Second-order bounds on the inverse-distance sum at F in SiH₂F

SiH₂F has the mirror plane yz, with z pointing from Si to F and the SiH₂ bisector tilted by ω from −z towards +y. It has Si–H = 1.50 Å, Si–F = 1.63 Å, ∠HSiH = 111° and ω = 57°. Ĥ is the Coulomb Hamiltonian of 9 electrons (16 more are frozen) in 8 orbitals: 2a″² 8a′² 9a′² 3a″² 10a′¹ of Hartree–Fock (ROHF) in cc-pVDZ, and the 3 virtual combinations closest to the STO-3G space. Its rounded integrals define a finite-basis problem, not the continuum one. Energies are in Eh, with totals counted from E(ROHF) = −389.538 Eh. The spin-averaged Fock levels are 2a″ −0.654 (89% on F), 8a′ −0.650 (91% on F), 9a′ −0.607, 3a″ −0.488 (64% on H), 10a′ −0.149 (89% on Si), 11a′ 0.392 (77% on Si), 12a′ 0.437 (58% on Si) and 4a″ 0.478 (63% on Si). Percentages are uncertified weights of orbitals on sets of like atoms and, below, of vectors in excitations i → a of the ROHF determinant (only the largest are listed).

ψ is the lowest of 1182 ²A′ states (in Cs), and A is the inverse-distance sum at F, Σ1/r over the active electrons, with r measured from the F nucleus (in a₀⁻¹). Operators are projected on these states. Enclose ⟨A⟩ in ψ with a width quadratic in the error of the trial states φ: configuration interaction truncated by excitation rank. A sharp floor under the second level may be used. Bounds are rounded outwards. Widths are taken from the printed bounds; other table entries, intermediate steps and diagnostics use unrounded values.

As exceptions, shares of the width and ratios quoted in the text come from the printed numbers. The bound s on the sine of φ's angle to ψ is rounded up.

The one-electron matrix of A has the rounded eigenvalues 0.205, 0.212, 0.273, 0.301, 0.349, 0.888, 1.222, 1.23. Filling the unrounded ones from either end with 5 up spins and 4 down spins gives A₋ = 2.33 ≤ A ≤ A₊ = 7.68. The second ²A′ level (76% 9a′ → 10a′), rounded down, is β = 0.329. A verified Cholesky factorization of Ĥ − β plus a rank-one term proves that only ψ lies below it (this step needs the whole matrix, and is not timed below). Let E and a be the means in φ, r = (Ĥ − E)φ, σ = ‖r‖ and f = (A − a)φ. By Temple and Eckart, the sine of φ's angle to ψ is at most s = σ/√(σ² + (β − E)²).

For x ⊥ φ, subtracting [Ĥ, |x⟩⟨φ| − |φ⟩⟨x|] from A leaves ⟨A⟩ unchanged since ψ is an eigenstate (the hypervirial theorem). In φ, the mean becomes a′ = a − 2⟨r, x⟩ and the spread ρ = ‖f − Kx‖, where K is Ĥ − E projected off φ. Splitting ψ along and across φ then puts ⟨A⟩ between a′ ∓ 2sρ + s²(A∓ − a′ ∓ 2σ‖x‖), and solving Kx ≈ f removes the term linear in s.

CISDT has E = −0.0249 and σ = 0.02253, so s = 0.02253/√(0.02253² + 0.3539²) ≈ 0.0636. It has a = 6.6103, ‖f‖ = 0.4758 and ⟨r, f⟩ = −6.28×10⁻⁷. On f, K has mean 0.77427 and root mean square 0.79506, so the best multiple is x = (0.77427/0.79506²) f = 1.22 f, with ρ = 0.4758×√(1 − (0.77427/0.79506)²) ≈ 0.108. With x minimizing ρ among m vectors f, Kf, …:
m | ms | ρ | ‖x‖ | a′ | 2sρ | lower | upper
0 | – | 0.476 | 0 | 6.6103 | 0.0605 | 6.53 | 6.68
1 | 7 | 0.108 | 0.583 | 6.6103 | 0.0137 | 6.579 | 6.629
2 | 17 | 0.0591 | 0.624 | 6.6100 | 0.00751 | 6.585 | 6.622
4 | 32 | 0.0333 | 0.647 | 6.6102 | 0.00424 | 6.588 | 6.619
8 | 52 | 0.00618 | 0.668 | 6.6101 | 0.000786 | 6.591 | 6.616
16 | 76 | 0.000153 | 0.670 | 6.6101 | 1.94×10⁻⁵ | 6.592 | 6.615
32 | 120 | 1.82×10⁻⁷ | 0.670 | 6.6101 | 2.31×10⁻⁸ | 6.592 | 6.615

At m = 8 the bounds are 6.6101 − 0.000786 − 0.00404×(4.280 + 0.030) and 6.6101 + 0.000786 + 0.00404×(1.070 + 0.030). The two terms in ρ are then 6.3% of the width, against 81% at m = 0. The last x is 41% 9a′ → 11a′, 26% 8a′ → 10a′ and 11% 2a″ → 4a″, and its largest contributions to a′ − a are −3.1×10⁻⁵ (9a′² 3a″² → 12a′² 4a″²), −2.9×10⁻⁵ (8a′ 9a′ 3a″² → 10a′ 11a′ 12a′²) and −2.0×10⁻⁵ (8a′ 9a′² 3a″ → 10a′ 11a′ 12a′ 4a″).

Diagonalization gives 6.610095, from which these errors are counted. Each row uses the first m within 15% of its best width, and the last column divides its width by 0.0102, the distance from ROHF's 6.6203 to the uncertified true 6.6101 (A₋ or A₊ marks a bound no better than that):
φ | dimension | σ | s | error of a | of the last a′ | width at m = 0 | m used | lower | upper | relative width
ROHF | 1 | 0.180 | 0.481 | 0.010 | 0.0023 | 2.3 | 2 | 5.4 | 7.0 | 160
CIS | 17 | 0.180 | 0.480 | 0.010 | 0.0022 | 2.3 | 2 | 5.4 | 7.0 | 160
CISD | 141 | 0.0347 | 0.0977 | −0.00038 | 9.7×10⁻⁵ | 0.25 | 8 | 6.567 | 6.623 | 5.5
CISDT | 495 | 0.0225 | 0.0636 | 0.00018 | 2.5×10⁻⁵ | 0.15 | 8 | 6.591 | 6.616 | 2.5
CISDTQ | 922 | 0.00276 | 0.00780 | −3.5×10⁻⁶ | 4.6×10⁻⁷ | 0.016 | 16 | 6.60983 | 6.61017 | 0.033
CISDTQ5 | 1138 | 0.000524 | 0.00148 | 3.3×10⁻⁷ | 1.7×10⁻⁸ | 0.0030 | 16 | 6.610085 | 6.610098 | 0.0013

From CIS to CISDTQ5, s falls 320-fold, the plain width 770-fold and the corrected one 120000-fold. The ROHF value, 6.62027899, is first excluded by CISDT, and CISDTQ5 proves that correlation in this space lowers ⟨A⟩ by 0.010180 to 0.010194 a₀⁻¹. Of the uncertified shift, −0.0102, changes of occupation (chiefly 9a′ −0.013, 3a″ −0.020, 11a′ +0.007, 12a′ +0.016 and 4a″ +0.014) supply −0.0062. The other −0.0040 is off-diagonal, A_pq times the density matrix, with its largest terms from 8a′–10a′ (2×0.158×(−0.0134) ≈ −0.0042), 2a″–4a″ (2×0.149×(−0.0121) ≈ −0.0036) and 9a′–11a′ (2×0.257×0.00577 ≈ 0.0030).

Changing Si–F from 1.63 Å, with new orbitals, CISDTQ5 gives:
Si–F | ROHF | range | s | m | ρ | a′ | lower | upper
1.40 Å | 6.322 | [2.44, 7.55] | 0.0019 | 16 | 8.3×10⁻⁵ | 6.315416 | 6.315402 | 6.315422
1.90 Å | 7.244 | [2.15, 8.14] | 0.00082 | 32 | 1.8×10⁻⁶ | 7.2081981 | 7.2081946 | 7.2081987
2.20 Å | 7.434 | [1.92, 8.16] | 0.0012 | 32 | 2.4×10⁻⁵ | 7.3488740 | 7.3488663 | 7.3488752
2.60 Å | 7.411 | [1.66, 7.97] | 0.0019 | 32 | 0.00016 | 7.257109 | 7.257089 | 7.257113

So ⟨A⟩ is higher at 2.20 Å than at any other value shown.